Casimir bounds for a Heisenberg magnet in a field on a graph of five sites and five bonds

Site i has spin sᵢ and spin vector Sᵢ (ħ = 1). Enclose the lowest eigenvalue E₀ of
  (a) H = S₁·S₂ + S₁·S₃ + S₂·S₄ + S₃·S₄ + S₄·S₅ − 2Σᵢ Sᵢᶻ, with spin 1/2 on site 1; 3/2 on sites 2, 3, 4 and 5
  (b) H = 2S₁·S₂ + 2S₁·S₃ + 2S₂·S₄ + 2S₃·S₄ + S₄·S₅ − (3/2)Σᵢ Sᵢᶻ, with all spins 1/2

Bounds are rounded outwards (lower ones down, upper ones up). Percentages come from the rounded numbers as printed.

(a) Giving each term its own lowest eigenvalue, E₀ ≥ −107/4. Larger blocks can do better, and the addition of angular momenta solves some of them.

If the spins of two groups of sites add up to p ≥ q, the scalar product of their spin vectors is at least −q(p + 1). Two groups of sites whose spins add up to p and q have, at total spin S, a scalar product of at least [S(S+1) − p(p+1) − q(q+1)]/2. When a block's field μ equals one of its allowed values of S, S(S+1)/2 − μS is least there. Allowing single bonds to take shares of the field, write H as the sum of the left sides in
  2(−S₅ᶻ) ≥ −3
  (1/2)S₁·S₂ ≥ −(1/2)·(1/2)·(5/2) = −5/8
  (1/2)[S₁·S₂ − 2(S₁ + S₂)ᶻ] ≥ (1/2)[(6 − 3/4 − 15/4)/2 − 4] = −13/8
  (1/2)S₁·S₃ ≥ −5/8
  (1/2)[S₁·S₃ − 2(S₁ + S₃)ᶻ] ≥ −13/8
  S₂·S₄ − (S₂ + S₄)ᶻ ≥ (2 − 2·(15/4))/2 − 1 = −15/4
  S₃·S₄ − (S₃ + S₄)ᶻ ≥ −15/4
  S₄·S₅ ≥ −(3/2)·(5/2) = −15/4
The shared terms add up: 1/2 + 1/2 = 1 for S₁·S₂, S₁·S₃; −(1/2)·2 − (1/2)·2 = −2 for S₁ᶻ; −(1/2)·2 − 1 = −2 for S₂ᶻ, S₃ᶻ; −1 − 1 = −2 for S₄ᶻ. So E₀ ≥ −75/4 = −18.75.

Allowing stars (a site with some of its neighbours), write H as the sum of the left sides in
  (1/2)[S₁·S₂ − 2(S₁ + S₂)ᶻ] ≥ −13/8
  (1/2)[S₁·S₃ − 2(S₁ + S₃)ᶻ] ≥ −13/8
  (1/2)S₁·(S₂ + S₃) ≥ −(1/2)·(1/2)·4 = −1
  (2/5)S₄·(S₂ + S₃) ≥ −(2/5)·(3/2)·4 = −12/5
  (2/5)[S₄·(S₂ + S₅) − (5/2)(S₂ + S₄ + S₅)ᶻ] ≥ (2/5)[(35/4 − 15/4 − 12)/2 − 25/4] = −39/10
  (2/5)[S₄·(S₃ + S₅) − (5/2)(S₃ + S₄ + S₅)ᶻ] ≥ −39/10
  (1/5)S₄·(S₂ + S₃ + S₅) ≥ −(1/5)·(3/2)·(11/2) = −33/20
Here 1/2 + 1/2 = 1 for S₁·S₂, S₁·S₃; −(1/2)·2 − (1/2)·2 = −2 for S₁ᶻ; −(1/2)·2 − (2/5)·(5/2) = −2 for S₂ᶻ, S₃ᶻ; 2/5 + 2/5 + 1/5 = 1 for S₂·S₄, S₃·S₄, S₄·S₅; −(2/5)·(5/2) − (2/5)·(5/2) = −2 for S₄ᶻ, S₅ᶻ. So E₀ ≥ −161/10 = −16.1.

Allowing bipartite blocks (two groups with every bond between them), write H as the sum of the left sides in
  (4/7)(−S₅ᶻ) ≥ −6/7
  (5/14)[S₁·S₂ − 2(S₁ + S₂)ᶻ] ≥ (5/14)[(6 − 3/4 − 15/4)/2 − 4] = −65/56
  (5/14)[S₁·S₃ − 2(S₁ + S₃)ᶻ] ≥ −65/56
  (5/14)S₁·(S₂ + S₃) ≥ −(5/14)·(1/2)·4 = −5/7
  (2/7)[S₄·(S₂ + S₅) − (5/2)(S₂ + S₄ + S₅)ᶻ] ≥ (2/7)[(35/4 − 15/4 − 12)/2 − 25/4] = −39/14
  (2/7)[S₄·(S₃ + S₅) − (5/2)(S₃ + S₄ + S₅)ᶻ] ≥ −39/14
  (3/7)S₄·(S₂ + S₃ + S₅) ≥ −(3/7)·(3/2)·(11/2) = −99/28
  (2/7)[(S₁ + S₄)·(S₂ + S₃) − 2(S₁ + S₂ + S₃ + S₄)ᶻ] ≥ (2/7)[(6 − 6 − 12)/2 − 4] = −20/7
Here −4/7 − (2/7)·(5/2) − (2/7)·(5/2) = −2 for S₅ᶻ; 5/14 + 5/14 + 2/7 = 1 for S₁·S₂, S₁·S₃; −(5/14)·2 − (5/14)·2 − (2/7)·2 = −2 for S₁ᶻ; −(5/14)·2 − (2/7)·(5/2) − (2/7)·2 = −2 for S₂ᶻ, S₃ᶻ; 2/7 + 3/7 + 2/7 = 1 for S₂·S₄, S₃·S₄; 2/7 + 2/7 + 3/7 = 1 for S₄·S₅; −(2/7)·(5/2) − (2/7)·(5/2) − (2/7)·2 = −2 for S₄ᶻ. So E₀ ≥ −111/7 ≥ −15.8572.

For an upper bound, take the state with
  S₁ + S₄ (spin 2) and S₂ + S₃ + S₅ (spin 9/2) coupled to spin 5/2 up, with scalar product −11 and ⟨S₁ᶻ⟩ = −5/14, ⟨S₂ᶻ⟩ = ⟨S₃ᶻ⟩ = ⟨S₅ᶻ⟩ = 55/42, ⟨S₄ᶻ⟩ = −15/14
In a group of sites at its largest spin p, Sᵢ acts as sᵢ/p times the group's spin, and an inner bond gives sᵢsⱼ. The moments follow from a rule: if spins p and q are coupled to total spin S with Sᶻ = S, the first has the mean z component [S(S+1) + p(p+1) − q(q+1)]/(2S + 2). This gives ⟨H⟩ = −11/12 − 11/12 − 11/4 − 11/4 − 11/4 − 2·(5/2) = −181/12 ≤ −15.0833.

Hence −15.8572 ≤ E₀ ≤ −15.0833, a gap of 5.1% of the trial energy's depth below the spectrum's mean (at 0). Numerically (uncertified) E₀ ≈ −15.1979, so the lower bound has 85% of the slack.

(b) Term by term, E₀ ≥ −21/2.

Allowing single bonds to take shares of the field, write H as the sum of the left sides in
  (3/2)(−S₅ᶻ) ≥ −3/4
  (1/2)S₁·S₂ ≥ −(1/2)·(1/2)·(3/2) = −3/8
  (3/2)[S₁·S₂ − (S₁ + S₂)ᶻ] ≥ (3/2)[(2 − 2·(3/4))/2 − 1] = −9/8
  2S₁·S₃ ≥ −2·(1/2)·(3/2) = −3/2
  2S₂·S₄ ≥ −3/2
  (1/2)S₃·S₄ ≥ −3/8
  (3/2)[S₃·S₄ − (S₃ + S₄)ᶻ] ≥ −9/8
  S₄·S₅ ≥ −(1/2)·(3/2) = −3/4
Here 1/2 + 3/2 = 2 for S₁·S₂, S₃·S₄. So E₀ ≥ −15/2 = −7.5.

Allowing stars, write H as the sum of the left sides in
  (3/4)[S₁·S₂ − (S₁ + S₂)ᶻ] ≥ (3/4)[(2 − 2·(3/4))/2 − 1] = −9/16
  (3/4)[S₁·S₃ − (S₁ + S₃)ᶻ] ≥ −9/16
  (5/4)S₂·(S₁ + S₄) ≥ −(5/4)·(1/2)·2 = −5/4
  (5/4)S₃·(S₁ + S₄) ≥ −5/4
  (1/4)S₄·(S₂ + S₃) ≥ −(1/4)·(1/2)·2 = −1/4
  (1/2)[S₄·(S₂ + S₅) − (3/2)(S₂ + S₄ + S₅)ᶻ] ≥ (1/2)[(15/4 − 3/4 − 2)/2 − 9/4] = −7/8
  (1/2)[S₄·(S₃ + S₅) − (3/2)(S₃ + S₄ + S₅)ᶻ] ≥ −7/8
Here 3/4 + 5/4 = 2 for S₁·S₂, S₁·S₃; −3/4 − 3/4 = −3/2 for S₁ᶻ; −3/4 − (1/2)·(3/2) = −3/2 for S₂ᶻ, S₃ᶻ; 5/4 + 1/4 + 1/2 = 2 for S₂·S₄, S₃·S₄; 1/2 + 1/2 = 1 for S₄·S₅; −(1/2)·(3/2) − (1/2)·(3/2) = −3/2 for S₄ᶻ, S₅ᶻ. So E₀ ≥ −45/8 = −5.625.

Allowing bipartite blocks, write H as the sum of the left sides in
  (5/4)(−S₅ᶻ) ≥ −5/8
  (1/4)[S₄·S₅ − (S₄ + S₅)ᶻ] ≥ (1/4)[(2 − 2·(3/4))/2 − 1] = −3/16
  (7/12)S₁·(S₂ + S₃) ≥ −(7/12)·(1/2)·2 = −7/12
  (1/6)[S₁·(S₂ + S₃) − (3/2)(S₁ + S₂ + S₃)ᶻ] ≥ (1/6)[(15/4 − 3/4 − 2)/2 − 9/4] = −7/24
  (3/4)S₄·(S₂ + S₃ + S₅) ≥ −(3/4)·(1/2)·(5/2) = −15/16
  (5/4)[(S₁ + S₄)·(S₂ + S₃) − (S₁ + S₂ + S₃ + S₄)ᶻ] ≥ (5/4)[(2 − 2·2)/2 − 1] = −5/2
Here −5/4 − 1/4 = −3/2 for S₅ᶻ; 1/4 + 3/4 = 1 for S₄·S₅; −1/4 − 5/4 = −3/2 for S₄ᶻ; 7/12 + 1/6 + 5/4 = 2 for S₁·S₂, S₁·S₃; −(1/6)·(3/2) − 5/4 = −3/2 for S₁ᶻ, S₂ᶻ, S₃ᶻ; 3/4 + 5/4 = 2 for S₂·S₄, S₃·S₄. So E₀ ≥ −41/8 = −5.125.

For an upper bound, take the state with
  S₁ + S₄ (spin 1) and S₂ + S₃ (spin 1) coupled to spin 0, with scalar product −2
  S₅ᶻ = 1/2
A bond between separate factors of the state gives ⟨Sᵢᶻ⟩⟨Sⱼᶻ⟩. This gives ⟨H⟩ = 2·(−1/2) + 2·(−1/2) + 2·(−1/2) + 2·(−1/2) − (3/2)·(1/2) = −19/4 = −4.75.

Hence −5.125 ≤ E₀ ≤ −4.75, a gap of 7.9% of the trial energy's depth below the spectrum's mean (at 0). Numerically E₀ ≈ −4.8429, so the lower bound has 75% of the slack.